Is there a gap in a qubit chain with the moves 0001 ↔ 0100, 0101 ↔ 1010 ↔ 1100 and 0110 ↔ 1001?

Each site of an infinite chain has the states |0⟩, |1⟩, and H = Σhᵢ, where hᵢ acts on 4 consecutive sites as P₁ + P₂ + 3P₃ + P₄, with orthogonal projectors on
P₁: |0001⟩ − 2|0100⟩
P₂: |0101⟩ − |1010⟩ − |1100⟩
P₃: |0110⟩ − 2|1001⟩
P₄: the span of |0011⟩, |1110⟩
Bound Δ, the infimum of the positive spectrum over all finite defects and domain walls between zero-energy states.

All bounds are rounded outwards (lower ones down, upper ones up). The percentage width comes from the printed bounds, as does the percentage after “at least”, which is rounded down.

The moves conserve the count N(1). Up to period 3, the repeating patterns on which no term acts are 0 and 1.

Upper bounds. H maps a finite defect in such patterns only to other shapes and positions of it, and any positive level among these is at least Δ (z is the Bloch phase per step, tried at ±1). A search of hundreds of defects for low levels gave these examples:
- …111 00 111…, …111 010 111… and …111 0110 111… form a closed class, which travels in steps of 1. On it 15H = [[71,−5+5z⁻¹,−18], [−5+5z,25−5z−5z⁻¹,0], [−18,0,24]]. At z = 1 the lowest level is 1.
- …000 1 000… only hops, in steps of 2. On it 5H = 5 − 2z − 2z⁻¹. At z = 1 this is 1/5.

On 5 sites, h₁+h₂ splits the strings on which it acts into connected classes. Those with the lowest nonzero levels are:
00101 01010 01100 10001 10010 10100 11000: [[5,−5,−5,0,0,0,0], [−5,10,5,0,0,−5,−5], [−5,5,14,0,−18,0,0], [0,0,0,3,0,−6,0], [0,0,−18,0,36,0,0], [0,−5,0,−6,0,17,5], [0,−5,0,0,0,5,5]]/15, characteristic polynomial x³(225x⁴ − 1350x³ + 2570x² − 1820x + 387), eigenvalues 0 (×3), 0.373, 0.932, 1.60, 3.10
01011 10101 10110 11001 11010 11100: [[5,−5,0,−5,0,0], [−5,10,0,5,−5,−5], [0,0,9,−18,0,0], [−5,5,−18,41,0,0], [0,−5,0,0,5,5], [0,−5,0,0,5,20]]/15, characteristic polynomial x²(45x⁴ − 270x³ + 484x² − 298x + 51), eigenvalues 0 (×2), 0.278, 0.748, 1.63, 3.35
01101 10011: [[3,−6], [−6,17]]/5, characteristic polynomial 5x² − 20x + 3, eigenvalues (10 − √85)/5, (10 + √85)/5

On 7 sites, h₁+h₂+h₃+h₄ has these classes:
0000001 0000100 0010000 (and 1 more with this spectrum): [[1,−2,0], [−2,5,−2], [0,−2,4]]/5, eigenvalues 0, 3/5, 7/5
the 21 strings connected to 0000011: eigenvalues 0, 0.0253, 0.0579, 0.172, 0.359, …
the 35 strings connected to 0000111: eigenvalues 0.0977, 0.131, 0.175, 0.216, …
0001111 0011011 0100111: [[6,0,−2], [0,8,−6], [−2,−6,21]]/5, characteristic polynomial (x − 1)(25x² − 150x + 152), eigenvalues 1, (15 − √73)/5, (15 + √73)/5
the 30 strings connected to 0010111: eigenvalues 0.114, 0.157, 0.206, 0.256, …
0011101 (and 1 more with this spectrum): 2
0011111 (and 10 more with this spectrum): 1
the 12 strings connected to 0101111: eigenvalues 0.0489, 0.148, 0.250, 0.459, …
0110111 1001111: [[3,−6], [−6,17]]/5, characteristic polynomial 5x² − 20x + 3, eigenvalues (10 − √85)/5, (10 + √85)/5

Lower bounds. Let εₘ be the least nonzero level of m consecutive terms with open ends. Terms more than 3 apart commute, so their products are ≥ 0, and ‖h‖ ≤ 3. Squaring the block and adding its translates, as Knabe did, then gives Δ ≥ (mεₘ − 3² × 3)/(m − 3), which no length below makes positive. More flexibly, a semidefinite program makes Σᵢⱼhᵢhⱼ/(m − |i − j|) − γΣhᵢ/m + Y⊗1 − 1⊗Y ≥ 0 on the block, where Y acts on the excited states of m − 1 terms, within each class of strings that they connect. Over all translates Y cancels and only distant products are missing, so H² ≥ γH and Δ ≥ γ.
m | largest matrix | εₘ ≥ | in the class of | unknowns in Y | γ | seconds
4 | 35 | 0.0253 | 0000011 | 293 | fails (≈ −0.87) | 0.1
5 | 70 | 0.0136 | 00000011 | 1411 | fails (≈ −0.028) | 1
6 | 126 | 0.0143 | 000000011 | 5795 | 0.199999 | 24
7 | 252 | 0.00348 | 0000000011 | – | not run | 0.2

What mattered at m = 6. Each version of that inequality is limited by a worst block state (uncertified), whose products at distance 0, 1, … add up to about the best γ, in units of its energy. With Y = 0 it has 5, 26, 31, 13, 23, 2% of its energy on successive terms, whereas Y forces equal shares.
version | % of its energy in the leading parts of h | products by distance | γ
Y = 0 | P₃: 48, P₂: 34, P₁: 11, P₄: 7 | 1.966, 0.309, −1.098, −1.910, 0.105, 0.029 | none
no products beyond distance 3 | P₃: 39, P₄: 30, P₂: 20, P₁: 11 | 1.786, −0.196, −0.787, −1.203 | none
full | P₁: 100 | 1.000, ≈0, −0.800, ≈0, ≈0, ≈0 | 0.199999

So 0.199999 ≤ Δ ≤ 1/5, a width of under 0.001% of the upper bound. The level ε₇ ≤ 0.00349, with 13, 23, 47, 6, 9, 1, 1% of its energy on successive terms, lies at least 98% below Δ: the ends put it inside the bulk gap.